Density-matrix bounds for HMgBr as Br–Mg–H bends, (8e, 8o)

The model geometry is linear, with these bond lengths in Å: Mg–Br 2.36; Mg–H 1.69. From there the angle Br–Mg–H is set to θ = 90°, 105°, 120°, 135°, 150°, 165° and 180°. At each point H is the Coulomb Hamiltonian of 8 electrons in the 8 natural orbitals of a ¹A′ CASSCF/cc-pVDZ solution, with 20 inner orbitals (15 a′, 5 a″) kept full. This finite model is defined by its integrals in double precision, and its lower bounds say nothing about the continuum.

Orbitals at 165° (Cs labels; main atomic weights; outer means beyond the valence shells):
1 (a″): Br 4pπ
2 (a′): Br 4p
3 (a′): σ(Mg–Br); Br 4p 80%, Mg 3s 10%
4 (a′): σ(Mg–H); H 1s 68%, Mg 3s 18%
5 (a′): σ*(Mg–H); Mg 3s 48%, H 1s 28%
6 (a′), 7 (a″), 8 (a′): outer Br d

E(θ) is H's lowest singlet eigenvalue, in millihartree (mEh) from −2772.643 hartree. The correlation energy will mean its depth below the restricted Hartree–Fock solution of H that is reached from Φ, the closed-shell determinant of these orbitals with most weight in that state. How do the lower bounds hold up along this path, and do MP2 or coupled cluster fall below them?

Energy bounds are rounded outwards (lower ones down, upper ones up), and MP2, CCSD and CCSD(T) energies towards E. The bounds' gaps, and the percentages that follow, come from the printed numbers.

⟨H⟩ is linear in the one- and two-electron density matrices (the moments), so its minimum under conditions that every state obeys is a lower bound, here certified in interval arithmetic. The minimizing moments are called the optimum. With annihilators a, occupations n = a†a and their total N, ⟨B†B⟩ ≥ 0 for any linear combination B of monomials aa (D), a†a† (Q) or a†a (G). For aaa (T1) or a†aa (T2), the three-electron terms cancel in ⟨B†B + BB†⟩ ≥ 0. The moments are spin-invariant, and obey the sum rules ⟨X(N − 8)⟩ = ⟨XS_z⟩ = 0 for X = 1 or a†a.

Full CI gives the trial state Ψ (¹A′), which is numerically exact, so the gaps below are the lower bounds' own slack.
θ | natural occupations | weight of Φ | correlation energy | E ≤
90° | 1.99 1.99 1.98 1.93 0.07 0.02 0.02 0.02 | 0.94 | 66.7 | −9.502
105° | 1.99 1.99 1.98 1.95 0.05 0.02 0.02 0.02 | 0.95 | 63.4 | −26.995
120° | 1.99 1.99 1.98 1.96 0.05 0.02 0.02 0.02 | 0.95 | 61.5 | −39.766
135° | 1.99 1.99 1.98 1.96 0.04 0.02 0.02 0.02 | 0.96 | 60.3 | −48.932
150° | 1.99 1.99 1.98 1.96 0.04 0.02 0.02 0.02 | 0.96 | 59.7 | −55.204
165° | 1.99 1.99 1.98 1.97 0.04 0.02 0.02 0.02 | 0.96 | 59.3 | −58.920
180° | 1.99 1.99 1.98 1.97 0.04 0.02 0.02 0.02 | 0.96 | 59.2 | −60.160

Lower bounds, with each gap as a share of the correlation energy:
θ | DQ | DQG | DQG+T1 | DQG+T1+T2
90° | −215 (308%) | −14.22 (7.1%) | −10.525 (1.5%) | −9.564 (0.093%)
105° | −225.3 (313%) | −31.34 (6.9%) | −27.816 (1.3%) | −27.054 (0.093%)
120° | −236.9 (321%) | −43.92 (6.8%) | −40.509 (1.2%) | −39.824 (0.094%)
135° | −247.4 (329%) | −53.00 (6.7%) | −49.641 (1.2%) | −48.990 (0.096%)
150° | −255.1 (335%) | −59.23 (6.7%) | −55.896 (1.2%) | −55.262 (0.097%)
165° | −260 (339%) | −62.93 (6.8%) | −59.601 (1.1%) | −58.978 (0.098%)
180° | −262 (341%) | −64.17 (6.8%) | −60.837 (1.1%) | −60.219 (0.10%)
mean seconds | 0.2 | 0.3 | 0.7 | 5.7

Next is the DQG optimum, uncertified. An eigenvalue is the least value of a condition's mean square over B with coefficients of norm 1 (– if above −10⁻⁵).
θ | DQG gap | largest difference from Ψ's occupations | T1 eigenvalue | T2 eigenvalue | gap closed by T1
90° | 4.718 | 0.0047 | −0.0048 | −0.0085 | 78%
105° | 4.345 | 0.0044 | −0.0048 | −0.0081 | 81%
120° | 4.154 | 0.0043 | −0.0048 | −0.0068 | 82%
135° | 4.068 | 0.0043 | −0.0048 | −0.0068 | 83%
150° | 4.026 | 0.0043 | −0.0048 | −0.0068 | 83%
165° | 4.01 | 0.0043 | −0.0048 | −0.0068 | 83%
180° | 4.01 | 0.0043 | −0.0048 | −0.0068 | 83%

At 90°, where the DQG gap is largest in mEh, Ψ has the leading weights |22220000⟩ 0.941, |22202000⟩ 0.034, |12120101⟩ 0.0040 (digits are occupations of that point's natural orbitals, in order). The DQG optimum violates T2, for example on orbitals 2 [Br 4pπ], 3 [on Br] and 6, 7 [outer Br d]. Take B₁ = a†₇↓a₇↑a₃↑ and B₂ = a†₆↓a₇↑a₂↑ (braces are anticommutators).
rounded mean of | Ψ | DQG
{B₁†, B₁} = n₃↑n₇↑(1−n₇↓) + (1−n₃↑)(1−n₇↑)n₇↓ = n₇↓ + n₃↑n₇↑ − n₃↑n₇↓ − n₇↑n₇↓ | 0.0034 | 0.0022
{B₂†, B₂} = n₂↑(1−n₆↓)n₇↑ + (1−n₂↑)n₆↓(1−n₇↑) | 0.0024 | −0.0004
{B₁†, B₂} = −[n₇↑ + (1−n₇↑)]a†₃↑a†₆↓a₇↓a₂↑ = −a†₃↑a†₆↓a₇↓a₂↑ | 0.0018 | 0.0027
The last column's −0.0004 for B₂ is already impossible, and the cross term makes it worse. For B = B₁ − B₂, ⟨B†B + BB†⟩ = 0.0022 − 0.0004 − 2×0.0027 = −0.0036, against 0.0022 in Ψ. Alone, this 2×2 block gives E ≥ −13.93, closing 6.1% of the gap.

That optimum also violates T1, for example on orbitals 1 [Br 4p], 4 [σ(Mg–H)] and 8 [outer Br d]. For B = a₈↑a₄↑a₁↑, {B†, B} = n₁↑n₄↑n₈↑ + (1−n₁↑)(1−n₄↑)(1−n₈↑) = 1 − n₁↑ − n₄↑ − n₈↑ + n₁↑n₄↑ + n₁↑n₈↑ + n₄↑n₈↑ has the mean 0.0023 in Ψ, but −0.0016 in that optimum. Alone, this inequality gains next to nothing.

At 165°, Ψ has the leading weights |22220000⟩ 0.959, |22202000⟩ 0.015, |21120101⟩ 0.0038. The DQG optimum violates T2, for example on orbitals 1 [Br 4pπ], 3 [σ(Mg–Br)] and 6, 7 [outer Br d]. Take B₁ = a†₇↓a₇↑a₃↑ and B₂ = a†₆↓a₇↑a₁↑.
rounded mean of | Ψ | DQG
{B₁†, B₁} = n₃↑n₇↑(1−n₇↓) + (1−n₃↑)(1−n₇↑)n₇↓ = n₇↓ + n₃↑n₇↑ − n₃↑n₇↓ − n₇↑n₇↓ | 0.0034 | 0.0024
{B₂†, B₂} = n₁↑(1−n₆↓)n₇↑ + (1−n₁↑)n₆↓(1−n₇↑) | 0.0024 | −0.0006
{B₁†, B₂} = −[n₇↑ + (1−n₇↑)]a†₃↑a†₆↓a₇↓a₁↑ = −a†₃↑a†₆↓a₇↓a₁↑ | −0.0018 | −0.0026
The last column's −0.0006 for B₂ is already impossible, and the cross term makes it worse. For B = B₁ + B₂, ⟨B†B + BB†⟩ = 0.0024 − 0.0006 − 2×0.0026 = −0.0034, against 0.0022 in Ψ. Alone, this 2×2 block gives E ≥ −62.70, closing 5.7% of the gap.

That optimum also violates T1, for example on orbitals 2 [Br 4p], 3 [σ(Mg–Br)] and 8 [outer Br d]. Take B₁ = a₈↑a₃↓a₃↑ and B₂ = a₈↑a₂↓a₂↑.
rounded mean of | Ψ | DQG
{B₁†, B₁} = n₃↑n₃↓n₈↑ + (1−n₃↑)(1−n₃↓)(1−n₈↑) = 1 − n₃↑ − n₃↓ − n₈↑ + n₃↑n₃↓ + n₃↑n₈↑ + n₃↓n₈↑ | 0.0084 | 0.0066
{B₂†, B₂} = n₂↑n₂↓n₈↑ + (1−n₂↑)(1−n₂↓)(1−n₈↑) | 0.0026 | −0.0004
{B₁†, B₂} = [n₈↑ + (1−n₈↑)]a†₃↑a†₃↓a₂↓a₂↑ = a†₃↑a†₃↓a₂↓a₂↑ | 0.0032 | 0.0031
The last column's −0.0004 for B₂ is already impossible, and the cross term makes it worse. For B = B₁ − 2B₂, ⟨B†B + BB†⟩ = 0.0066 − 4×0.0004 − 4×0.0031 = −0.0074, against 0.0060 in Ψ. Alone, this 2×2 block gives E ≥ −62.85, closing 2.0% of the gap.

At 180°, Ψ has the leading weights |22220000⟩ 0.959, |22202000⟩ 0.015, |12120110⟩ 0.0038. The DQG optimum violates T2, for example on orbitals 1 [Br 4pπ], 3 [σ(Mg–Br)] and 6, 7 [outer Br d]. Take B₁ = a†₇↓a₇↑a₃↑ and B₂ = a†₆↓a₇↑a₁↑.
rounded mean of | Ψ | DQG
{B₁†, B₁} = n₃↑n₇↑(1−n₇↓) + (1−n₃↑)(1−n₇↑)n₇↓ = n₇↓ + n₃↑n₇↑ − n₃↑n₇↓ − n₇↑n₇↓ | 0.0034 | 0.0024
{B₂†, B₂} = n₁↑(1−n₆↓)n₇↑ + (1−n₁↑)n₆↓(1−n₇↑) | 0.0025 | −0.0006
{B₁†, B₂} = −[n₇↑ + (1−n₇↑)]a†₃↑a†₆↓a₇↓a₁↑ = −a†₃↑a†₆↓a₇↓a₁↑ | −0.0018 | −0.0027
The last column's −0.0006 for B₂ is already impossible, and the cross term makes it worse. For B = B₁ + B₂, ⟨B†B + BB†⟩ = 0.0024 − 0.0006 − 2×0.0027 = −0.0036, against 0.0023 in Ψ. Alone, this 2×2 block, the better of two tried, gives E ≥ −63.93, closing 6.0% of the gap.

MP2, CCSD (iterated from the CISD amplitudes) and CCSD(T) are floating-point values for the same H, on the restricted Hartree–Fock solution that Φ relaxes to.
θ | HOMO–LUMO gap (hartree) | MP2 | CCSD | CCSD(T)
90° | 0.54 | 6.8 | −9.356 | −9.404
105° | 0.62 | −12.5 | −26.868 | −26.901
120° | 0.67 | −26.3 | −39.647 | −39.674
135° | 0.71 | −36.1 | −48.816 | −48.840
150° | 0.73 | −42.7 | −55.090 | −55.112
165° | 0.74 | −46.6 | −58.807 | −58.828
180° | 0.75 | −47.9 | −60.047 | −60.069
All the values shown lie above the upper bounds, and so above E.

One point's lower bound and another's upper bound enclose E(90°) − E(180°), which the trial energies put at 50.658.
conditions | at least | at most | width over that
DQG | −14.22 − (−60.160) = 45.94 | −9.502 − (−64.17) = 54.668 | 17%
DQG+T1 | −10.525 − (−60.160) = 49.635 | −9.502 − (−60.837) = 51.335 | 3.4%
DQG+T1+T2 | −9.564 − (−60.160) = 50.596 | −9.502 − (−60.219) = 50.717 | 0.24%
DQG+T1 proves that 180° is the lowest of these points in this orbital space, whereas DQG cannot rule out 165°.